He⁺ in a spherical cavity with a harmonic potential: Temple and Lehmann bounds

In atomic units, H = −½∇² − 2/r + 0.00125r² acts in the 3D continuum region r < 8, with ψ = 0 at r = 8. Enclose E, the second level with ℓ = 3. Levels are counted within that sector.

Bounds, including intermediate ones, are rounded outwards (lower ones down, upper ones up). Gaps and percentages come from the printed numbers.

If E < ρ ≤ E₃, the third level, then (H − E)(H − ρ) ≥ 0. That gives Temple's E ≥ ⟨H⟩ − variance/(ρ − ⟨H⟩) whenever ⟨H⟩ < ρ. The term 0.00125r² is at least 0. Removing the wall at r = 8 lowers every level, to the Coulomb level n = 3 + 3 = 6, so E₃ ≥ −2²/(2·6²) ≥ −0.05556. A share 0.29 of the kinetic energy holds −2/r above its level n = 4, −0.125/0.29. The other 0.71 sees the empty cavity, whose third level exceeds 1.465, so E₃ ≥ 0.71·1.465 − 0.125/0.29 ≥ 0.6091. The tangent 2/r ≤ 3/r² + 1/3 turns the empty cavity's Bessel order 7/2 into 5/2. That function's third positive zero exceeds 12.322, so E₃ ≥ 12.322²/128 − 1/3 ≥ 0.8528. Rounding down, take ρ = 0.85.

Put r = 8x and write the radial function as r³ f(x). On 0 < x < 1,
  Hf = [−25x f″ − 200f′ − (800 − 256x³)f]/(3200x).
The measure is x⁸ dx, and f needs f(1) = 0. The first four basis functions are
  f₁ = 1 − x,  Hf₁ = −(3/16)/x + 1/4 + (2/25)x² − (2/25)x³
  f₂ = x − x²,  Hf₂ = −(1/16)/x − 7/64 + (1/4)x + (2/25)x³ − (2/25)x⁴
  f₃ = x² − x³,  Hf₃ = −9/64 − (1/64)x + (1/4)x² + (2/25)x⁴ − (2/25)x⁵
  f₄ = x³ − x⁴,  Hf₄ = −(15/64)x + (3/32)x² + (1/4)x³ + (2/25)x⁵ − (2/25)x⁶
i, j | ⟨fᵢ, fⱼ⟩ | ⟨fᵢ, Hfⱼ⟩ | ⟨Hfᵢ, Hfⱼ⟩
1, 1 | 1/495 | 1099/4118400 | 509923/1801800000
1, 2 | 1/660 | 631/2402400 | ≈3.22771920e-4
2, 2 | 1/858 | 38023/144144000 | ≈3.72056530e-4
1, 3 | 1/858 | 993/4004000 | ≈3.52385988e-4
2, 3 | 1/1092 | 8117/32032000 | ≈4.10300660e-4
3, 3 | 1/1365 | 4209/17017000 | ≈4.56855652e-4
1, 4 | 1/1092 | 5519/24024000 | ≈3.74965986e-4
2, 4 | 1/1365 | 389189/1633632000 | ≈4.40403680e-4
3, 4 | 1/1680 | 21017/89107200 | ≈4.94542889e-4
4, 4 | 1/2040 | 27553/120931200 | ≈5.39435766e-4

The 2×2 secular equation ε² − 0.8153205ε + 0.02385457 ≈ 0 has roots 0.030391 and 0.78493 (rounded up), so E ≤ 0.78493. Lehmann's vector, which maximizes the Temple bound, is near
  f = 3f₁ − 2f₂ = 3 − 5x + 2x²,
  Hf = −(7/16)/x + 31/32 − ½x + (6/25)x² − (2/5)x³ + (4/25)x⁴,
with ⟨H⟩ = 43957/672000 ≈ 0.06541 and variance 0.03048. Subtracting 0.03048/0.7846 ≈ 0.03885 gives E ≥ 0.0265.
The 3×3 secular equation ε³ − 2.323462ε² + 0.8451951ε − 0.01350631 ≈ 0 has roots 0.016746, 0.42971 and 1.8771 (rounded up), so E ≤ 0.42971. Lehmann's vector is near
  f = 16f₁ − 39f₂ + 22f₃ = 16 − 55x + 61x² − 22x³,
  Hf = −(9/16)/x + 331/64 − (323/32)x + (339/50)x² − (22/5)x³ + (122/25)x⁴ − (44/25)x⁵,
with ⟨H⟩ ≈ 0.45442 and variance 0.038704. Subtracting 0.038704/0.39558 ≈ 0.09784 gives E ≥ 0.3565.
The 4×4 secular equation ε⁴ − 4.970353ε³ + 5.493862ε² − 1.518381ε + 0.02253728 ≈ 0 has roots 0.015725, 0.39773, 1.0184 and 3.5386 (rounded up), so E ≤ 0.39773. Lehmann's vector is near
  f = 93f₁ − 310f₂ + 328f₃ − 113f₄ = 93 − 403x + 638x² − 441x³ + 113x⁴,
  Hf = (31/16)/x + 353/32 − (3593/64)x + (63077/800)x² − (6049/100)x³ + (1276/25)x⁴ − (882/25)x⁵ + (226/25)x⁶,
with ⟨H⟩ ≈ 0.399995 and variance 0.001667. Subtracting 0.001667/0.4500 ≈ 0.003704 gives E ≥ 0.39629.

More polynomials close the gap, which is given relative to Δ = E₃ − E ≈ 0.557:
functions | Ritz upper | Temple with Ritz's vector | Lehmann lower | gap/Δ | seconds
2 | 0.79 | −16.31 | 0.03 | 1.4 | 0.003
3 | 0.430 | 0.111 | 0.359 | 0.13 | 0.004
4 | 0.3978 | 0.3870 | 0.3963 | 0.0027 | 0.005
5 | 0.39743 | 0.39617 | 0.39698 | 8.1e-4 | 0.007
7 | 0.39734268 | 0.39734235 | 0.39734242 | 4.7e-7 | 0.01
9 | 0.39734264920 | 0.39734264744 | 0.39734264878 | 7.5e-10 | 0.02

The lower bound that each floor gives, with four functions (the last is min Hψ/ψ for a polynomial with two nodes):
floor | ρ | Lehmann
free atom | −0.05556 | no bound
shared kinetic energy | 0.6091 | 0.39318
inverse-square tangent | 0.8528 | 0.39641
local energy | 0.954 | 0.39715
At ρ = 0.85, raising the lower bound from 0.3963 to 0.39734264878 closes 70% of the 4-function gap.

Local-energy bounds on the lowest level at four values of ℓ:
ℓ | lower | upper
0 | −1.99907 | −1.99906
1 | −0.49058 | −0.49057
2 | −0.17324 | −0.17323
3 | 0.01569 | 0.01570
So E lies above the lowest levels of ℓ = 0, 1, 2 and 3.